Weighted clusters for the spin-1/2 Heisenberg model on the bilayer maple-leaf lattice, J = (0.3, −1, 1, 0.6)

Spins 1/2 sit on the infinite bilayer maple-leaf lattice. Its 2D cell has twelve sites (A1 to A12), and A10(0,−1) is A10 shifted by (0,−1) cells. Each cell's 36 bonds form four symmetry classes:
class 1, J₁ = 0.3: A1–A2, A1–A4, A2–A4, A3–A5, A3–A10, A5–A10, A6–A9, A6–A12, A7–A8, A7–A11, A8–A11, A9–A12 (in a layer, making triangles)
class 2, J₂ = −1: A1–A10(0,−1), A2–A5(1,0), A3–A4, A6–A11, A7–A9(−1,0), A8–A12(0,1) (in a layer, making dimers)
class 3, J₃ = 1: A1–A3(0,−1), A1–A5(1,0), A2–A3, A2–A10(1,0), A4–A5, A4–A10(0,−1), A6–A7, A6–A8(0,−1), A7–A12(−1,0), A8–A9(−1,0), A9–A11, A11–A12(0,1) (in a layer, making hexagons)
class 4, J₄ = 0.6: A1–A12, A2–A9, A3–A11, A4–A6, A5–A7, A8–A10 (rungs, making dimers)
H = Σ J Sᵢ·Sⱼ counts each bond once, with ħ = 1. Bound the ground-state energy per site, e.

Bounds are rounded outwards (lower ones down, upper ones up). Unless stated otherwise, gaps and percentages come from the printed numbers.

Let c₁, c₂, c₃, c₄ be the means of ⟨S·S⟩ over each class. Then e = 0.3 c₁ − 0.5 c₂ + c₃ + 0.3 c₄. Adding angular momenta shows −c₂ ≥ −1/4 on a bond, 2c₃ + c₄ ≥ −5/4 on a three-arm star (A1, A12, A3(0,−1), A5(1,0)), c₁ + 2c₃ ≥ −5/4 on a three-arm star (A1, A2, A3(0,−1), A5(1,0)) and 2c₁ + 2c₃ ≥ −3/2 on a four-arm star (A1, A2, A4, A3(0,−1), A5(1,0)). Multiplying by 0.5, 0.3, 0.1 and 0.1 and summing gives e ≥ −0.7750.

Any state bounds e from above. These repeat a unit along the given cell vectors, perhaps with commuting or disjoint gates on top, so that interval arithmetic can evaluate them on the infinite lattice.
optimized unit | repeated by | e ≤
24 unentangled spins | (1,2) (1,0) | −0.4067
24 spins with 72 commuting gates exp(−iθSᶻSᶻ), one a bond, in local axes | (1,2) (1,0) | −0.5275
two 12-site clusters | (1,2) (1,0) | −0.5289
two 12-site clusters joined by six 4-site gates | (1,2) (1,0) | −0.5476

For Anderson's cluster bound, spread one cell's total couplings, 3.6 for c₁, −6 for c₂, 12 for c₃ and 3.6 for c₄, over the matching terms in a cluster, to make an operator W. Averaged over its symmetry copies, ⟨W⟩ = 12e in the ground state, so e ≥ λ/12 for its lowest eigenvalue λ. The weights can be tuned, and other terms added with weights that cancel over equivalent places, since neither changes that average. These are six of 50 clusters tried with tuned weights, each the best trade-off of bound and simplicity in its size range, except IV, picked as a weaker contrast:
I, a class-3 bond with four of its nine neighbours: A1, A3(0,−1), A10(0,−1), A11(0,−1), A12, A5(0,−1)
II, A1 with its six neighbours and one further site: A1, A5(1,0), A2, A4, A10(0,−1), A3(0,−1), A12, A8(0,−1)
III, A1 with its six neighbours and four further sites: A1, A5(1,0), A2, A4, A10(0,−1), A3(0,−1), A12, A11(0,−1), A8(0,−1), A6, A7(1,0)
IV, a class-1 triangle with six of its nine neighbours and three further sites: A1, A2, A4, A3, A5(1,0), A10(0,−1), A6, A9, A12, A11, A7(1,0), A8(0,−1)
V, A1 with its six neighbours and six further sites: A1, A5(1,0), A2, A4, A10(0,−1), A3(0,−1), A12, A7(1,0), A9, A6, A8(0,−1), A11(0,−1), A4(1,0)
VI, a square with its twelve neighbours: A1, A12, A8(0,−1), A10(0,−1), A4, A6, A3(0,−1), A11(0,−1), A2, A9, A5(0,−1), A7(0,−1), A5(1,0), A7(1,0), A2(−1,−1), A9(−1,−1)

The table has certified lower bounds on e, with the number of free weights in brackets. The gap is from a row's best bound to the best trial state's energy, relative to that energy's magnitude, 0.5476.
cluster | sites | bonds by class | equal weights | tuned weights | added pair terms | added four-site terms | gap | seconds
I | 6 | 3+1+2+2 | −0.9022 | −0.8270 (4) | −0.8269 (6) | none free | 51% | <0.1
II | 8 | 4+3+3+2 | −0.7337 | −0.6633 (8) | −0.6438 (14) | −0.6418 (35) | 17% | 0.2
III | 11 | 6+3+6+5 | −0.7411 | −0.6567 (16) | −0.6386 (38) | not run | 17% | 1
IV | 12 | 6+6+6+6 | −0.8179 | −0.8177 (1) | none free | none free | 49% | 0.2
V | 13 | 8+4+7+6 | −0.7328 | −0.6444 (21) | −0.6252 (55) | not run | 14% | 11
VI | 16 | 12+6+8+8 | −0.6982 | −0.6386 (7) | −0.6279 (13) | not run | 15% | 20
On V, tuned weights close 48% of the gap from −0.7328 and added pair terms 10%. The 11 sites of III beat the 12 of IV by 0.1791.

Number the sites of VI from 1 to 16. Each row's terms share its weight evenly.
for | terms | equal weight | mean in a ground state of that W | tuned weight
c₁ | 1–5, 2–6, 3–8, 4–7 | 1.2 | −0.126 | 0.18
c₁ | 1–9, 2–10, 3–12, 4–11 | 1.2 | −0.186 | 2.17
c₁ | 5–9, 6–10, 7–11, 8–12 | 1.2 | −0.005 | 1.25
c₂ | 1–4, 2–3 | −2 | 0.116 | −5.49
c₂ | 9–13, 10–14, 11–15, 12–16 | −4 | 0.203 | −0.51
c₃ | 1–7, 2–8, 3–6, 4–5 | 6 | −0.493 | 6.27
c₃ | 1–13, 2–14, 3–16, 4–15 | 6 | −0.438 | 5.73
c₄ | 1–2, 3–4 | 0.9 | −0.175 | 3.88
c₄ | 5–6, 7–8 | 0.9 | −0.357 | 0.04
c₄ | 9–10, 11–12 | 0.9 | −0.608 | −0.03
c₄ | 13–14, 15–16 | 0.9 | −0.383 | −0.29
Equal weights let c₄ be −0.608 on 9–10 but −0.175 on the equivalent 1–2. Tuning gives these two terms the weights −0.015 and 1.9, and both means become −0.291 in a mixture of the tuned W's lowest states. For total Sᶻ = 0, 1, 2, 3, 4, W's lowest levels are −7.6623, −7.6321, −7.5727, −7.4406, −7.1968, and no other sector goes below the least of them. With these rounded weights, interval Cholesky factorization proves W ≥ −7.6623, so e ≥ −0.6386.

That optimum still tells apart operators that the lattice makes equivalent. Added terms equalize the sets (a), (b) and (c) in turn, each the best of up to four tried, using three of the six further free weights.
set | added terms | mean just before its turn | weight
(a) | S·S on 1–11, 2–12, 3–10, 4–9 | 0.035 | −1.02
(a) | S·S on 5–13, 6–14, 7–15, 8–16 | 0.110 | 1.02
(b) | S·S on 1–12, 2–11, 3–9, 4–10 | −0.045 | 0.7
(b) | S·S on 5–14, 6–13, 7–16, 8–15 | −0.100 | −0.7
(c) | S·S on 1–3, 2–4 | −0.134 | 0.35
(c) | S·S on 9–14, 10–13, 11–16, 12–15 | −0.222 | −0.35
The eleven earlier weights are now 0.64, 3.06, −0.1, −6.68, 0.68, 6.08, 5.92, 4.33, −0.26, −0.03, −0.44. With this rounding, W ≥ −7.5400, so e ≥ −0.6284, a gain of 0.0102. With unrounded weights, the three steps bring 74.4%, 13.5% and 12.1% of the gain. The table's −0.6279 comes from a separate certificate, with all 13 free weights tuned to seven decimals.

The best lower bound is the table's entry for V with added pair terms, whose certificate isn't printed. So −0.6252 ≤ e ≤ −0.5476, which is 0.1409 to 0.2185 below the unentangled state's −0.4067. Diagonalizing 12 sites with periods (1,0) (0,1) gives an uncertified −0.5076, which the upper bound rules out for the infinite lattice.
uncertified mean | optimum of cluster V | best trial state | difference × coefficient in e
c₁ | −0.1545 | −0.0856 | 0.0207
c₂ | 0.1578 | 0.1046 | 0.0266
c₃ | −0.4198 | −0.3875 | 0.0323
c₄ | −0.2670 | −0.2740 | −0.0021
The last column adds up to 0.0775, which differs from cluster V's gap of 0.0776 owing to rounding.

Retuning cluster V, without added terms, at other values of J₄ gives these bounds, beside its uncertified means:
J₄ | e ≥ | c₁ | c₂ | c₃ | c₄
0 | −0.5917 | −0.16 | 0.17 | −0.46 | −0.01
0.2 | −0.6014 | −0.16 | 0.17 | −0.45 | −0.14
0.4 | −0.6194 | −0.16 | 0.18 | −0.44 | −0.22
0.8 | −0.6754 | −0.16 | 0.18 | −0.40 | −0.34
1 | −0.7118 | −0.16 | 0.18 | −0.38 | −0.39
1.4 | −0.7975 | −0.15 | 0.17 | −0.34 | −0.47
Used as a trial state at another J₄, the original ground state has energy e + (0.5 c₄)(J₄ − 0.6), which can't be below that row's bound. Since e ≤ −0.5476, J₄ = 1.4 gives c₄ ≥ (−0.7975 + 0.5476)/0.4 ≥ −0.625 and J₄ = 0 gives c₄ ≤ (−0.5917 + 0.5476)/(−0.3) ≤ 0.147.